Keeping one direction of a positive remainder for a quadratic-plus-cubic potential in three dimensions

A particle in three dimensions has H = −∇² + V with V = r³/2 + 4r² (ħ²/2m = 1). E₀ is its lowest energy with angular momentum ℓ = 1. Compare V with a solvable potential, then improve that bound by the Cauchy–Schwarz inequality.

Bounds are rounded outwards (lower ones down, upper ones up). Percentages come from the rounded numbers as printed.

Writing ψ = rYf(r), with Y a spherical harmonic, makes f a radial function in 5 dimensions, with ∇²f = f″ + 4f′/r and weight r⁴.

With the Coulomb potential V₀ = −12/r, H₀ has levels eₙ = −36/(n + 2)². It has φ = e^(−3r) at energy e₀ = −9 and a gap Δ = 5 above it. The remainder P = V − V₀ − 16 is nonnegative,
  r(V − V₀ − 16) = r⁴/2 + 4r³ − 16r + 12 = (r − 1)²(r²/2 + 5r + 15/2) + 2(r − 3/2)² ≥ 0
and dropping it gives E₀ ≥ −9 + 16 = 7.

Keep instead P ≥ |Pφ⟩⟨Pφ|/⟨P⟩ and H₀ ≥ e₀ + Δ(1 − |φ⟩⟨φ|). Their sum exceeds e₀ by at least the lower eigenvalue δ of a 2 × 2 matrix on the span of φ and Pφ, with trace Δ + ⟨P²⟩/⟨P⟩ and determinant Δ⟨P⟩. Averaging over the normalized φ², ⟨rⁿ⁺¹⟩/⟨rⁿ⟩ = (n + 5)/6, so ⟨1/r²⟩ = 3, ⟨1/r⟩ = 3/2, ⟨r⟩ = 5/6, ⟨r²⟩ = 5/6, ⟨r³⟩ = 35/36, ⟨r⁴⟩ = 35/27, ⟨r⁵⟩ = 35/18 and ⟨r⁶⟩ = 175/54. Then
  ⟨P⟩ = ⟨r³/2 + 4r² − 16 + 12/r⟩ = 35/72 + 10/3 − 16 + 18 = 419/72
  ⟨P²⟩ = ⟨r⁶/4 + 4r⁵ + 16r⁴ − 16r³ − 116r² + 96r + 256 − 384/r + 144/r²⟩ = 175/216 + 70/9 + 560/27 − 140/9 − 290/3 + 80 + 256 − 576 + 432 = 23567/216
  trace = 5 + (23567/216)/(419/72) = 29852/1257 and determinant = 2095/72
so E₀ ≥ 7 + δ = 7 + 14926/1257 − √((14926/1257)² − 2095/72) > 8.2959. From above, φ itself gives E₀ ≤ 7 + 419/72 = 923/72 < 12.8195.

The state f = e^(−a²r²/2) has ⟨rⁿ⁺²⟩/⟨rⁿ⟩ = (n + 5)/(2a²) and ⟨r⟩ = 8/(3√π·a), and kinetic energy 5a²/2. So ⟨H⟩ = 5a²/2 + 4/(√π·a³) + 10/a², which has a minimum near a = 1.49, and a = 3/2 gives E₀ ≤ 45/8 + 32/(27√π) + 40/9 < 10.7382.

So 8.2959 ≤ E₀ ≤ 10.7382, a gap of 23% of the height above the bottom of the well. Numerically (uncertified) E₀ ≈ 10.73592. On the same scale the lower bounds 7.0000 and 8.2959 miss it by 35% and 23%, and the upper bounds 12.8195 and 10.7382 by 19% and 0.021%. The projection recovers 35% of what dropping P lost. Temple's inequality can't use this φ and this gap, because ⟨P⟩ ≥ Δ.